TM gap above band 4 of a hexagonal photonic crystal of round rods, with plane group p31m

Light in the plane of an infinite crystal obeys −∇²E = (2πν)² εE, for the field perpendicular to the plane, where ν is 1 over the vacuum wavelength. The cell is spanned by two unit vectors 120° apart. With centres in fractional coordinates, ε = 12 in discs of radius 0.08 centred at (0, 1/2), (1/2, 0) and (1/2, 1/2); ε = 12 in discs of radius 0.04 centred at (0, 0.2), (0.2, 0) and (0.8, 0.8); and ε = 1 elsewhere. Bound max ν₄(k) and min ν₅(k) over the Brillouin zone.

Bounds, including that on |k|, are rounded outwards (lower ones down, upper ones up). So are the percentages that bound gap/midgap, which come from the printed bounds on ν.

Wave vectors are listed in the reciprocal basis, so exp(2πi G·r) is periodic for integers G = (h, j), and |G|² = (4/3)[h² + hj + j²]. The discs fill f = 3×π×0.08²/(√3/2) ≈ 0.06965 and 3×π×0.04²/(√3/2) ≈ 0.01741 of the cell. So ε has mean 1.958 and Fourier coefficients 11 × Σ f F S, where F = 2J₁(x)/x at x = 2π|G| × radius, and S is the mean of exp(−2πi G·r) over the centres. These are the first few, with each entry calculated from unrounded values:

G | G² | x | F | S | coefficient
(1, 0) | 4/3 | 0.58, 0.29 | 0.958, 0.990 | −0.333, 0.539 | −0.143
(1, 1) | 4 | 1.01, 0.50 | 0.879, 0.969 | −0.333, −0.064 − 0.438i | −0.236 − 0.081i
(2, 0) | 16/3 | 1.16, 0.58 | 0.841, 0.958 | 1, −0.206 | 0.606
(2, 1) | 28/3 | 1.54, 0.77 | 0.733, 0.928 | −0.333, −0.436 − 0.709i | −0.265 − 0.126i
(3, 0) | 12 | 1.74, 0.87 | 0.666, 0.908 | −0.333, −0.206 | −0.206
(2, 2) | 16 | 2.01, 1.01 | 0.573, 0.879 | 1, −0.436 − 0.709i | 0.366 − 0.119i
(3, 1) | 52/3 | 2.09, 1.05 | 0.544, 0.869 | −0.333, −0.064 − 0.438i | −0.149 − 0.073i

Write [g] for a function's matrix in the kept plane waves. Ritz's method, with [ε], gives upper bounds. By Cauchy–Schwarz, multiplication by a positive g is at least the operator that is [1/g]⁻¹ on those waves and 0 on the rest. Apply that to g = c − ε, with a constant c > 12. The omitted waves then decouple and see ε = c. So replacing [ε] by c − [1/g]⁻¹ gives lower bounds, so long as each omitted wave has |k + G|² ≥ cν².

Symmetry and time reversal leave 1/12 of the zone, a triangle with corners Γ = (0, 0), M = (1/2, 0) and K = (1/3, 1/3). There |k| ≤ 0.667, so c = (least omitted |G| − 0.667)²/1.02², rounded down, serves up to ν = 1.02. Where a coarse search puts the edges:

waves | next G² | c | ν₄ at Γ | ν₅ at Γ | time
13 | 16/3 | 2.59 | ≤ 0.864, no lower bound | ≤ 0.946, no lower bound | 4 ms
43 | 52/3 | 11.7 | ≤ 0.784, no lower bound | ≤ 0.918, no lower bound | 7 ms
121 | 48 | 37.6 | [0.748, 0.772] | [0.856, 0.894] | 66 ms
349 | 388/3 | 110 | [0.7650, 0.7684] | [0.8801, 0.8844] | 1.0 s

With 349 waves, the symmetry points and corners have:

k | vacuum ν² | ν₄ | ν₅
Γ | 0, 4/3 (×6) | [0.765, 0.769] | [0.880, 0.885]
M | 1/3 (×2), 1 (×2), 7/3 (×4) | [0.685, 0.689] | [0.917, 0.923]
K | 4/9 (×3), 16/9 (×3) | [0.698, 0.701] | [0.944, 0.950]

The quadratic form is convex in k. So on a triangle, the top Ritz value in the centre's four lowest states is greatest at a corner, and bounds ν₄ from above. Five triangles give ν₄ ≤ 0.7797:

corners | its ν there
Γ, (1/8, 0), (1/12, 1/12) | 0.7797, 0.7520, 0.7485
(1/12, 1/12), (1/4, 0), (1/6, 1/6) | 0.7483, 0.7254, 0.7161
(1/8, 0), (1/4, 0), (1/12, 1/12) | 0.7509, 0.7211, 0.7494
(1/6, 1/6), M, K | 0.7213, 0.7120, 0.7191
(1/4, 0), M, (1/6, 1/6) | 0.7209, 0.6957, 0.7281

For ν₅, take the lower-bound form, replace it by its tangent in k at the centre, and add a large penalty, of rank four, on its own four lowest states there. The least eigenvalue is then at most ν₅², and concave in k, so it's least at a corner. Five triangles give ν₅ ≥ 0.8680:

corners | its ν there
Γ, (1/8, 0), (1/12, 1/12) | 0.8680, 0.8833, 0.8844
(1/12, 1/12), (1/4, 0), (1/6, 1/6) | 0.8827, 0.8907, 0.9004
(1/8, 0), (1/4, 0), (1/12, 1/12) | 0.8837, 0.8944, 0.8817
(1/6, 1/6), M, K | 0.8927, 0.8968, 0.9305
(1/4, 0), M, (1/6, 1/6) | 0.8936, 0.9068, 0.8901

Now bisect the worst cell repeatedly, each half keeping its parent's bound if that is better.

triangles | max ν₄ ≤ | min ν₅ ≥ | gap/midgap ≥ | time
1 + 1 | 0.8315 | 0.7950 | not proved | 0.3 s
5 + 5 | 0.7797 | 0.8680 | 10.7% | 1.9 s
20 + 20 | 0.7684 | 0.8801 | 13.5% | 8.3 s

So 0.7684 < ν < 0.8801 has no TM mode. Conversely ν₄ ≥ 0.7650 at Γ and ν₅ ≤ 0.8844 there too, which encloses both edges and limits the ratio to 14.5%. Before rounding, the cutoff's uncertainty in those two levels makes up nearly all of the enclosures' combined width. Those two Ritz states hold 67% and 57% of their electric energy where ε = 12.

TE modes fill this gap: band 3 runs from below 0.622 at K to above 0.998 at Γ.

With 151 waves and other sizes:

radius | max ν₄ | min ν₅
0.065, 0.025 | [0.852, 0.884] | [0.995, 1.040]
0.075, 0.035 | [0.777, 0.808] | [0.894, 0.942]
0.085, 0.045 | [0.712, 0.736] | [0.806, 0.843]
0.095, 0.055 | [0.656, 0.674] | [0.732, 0.758]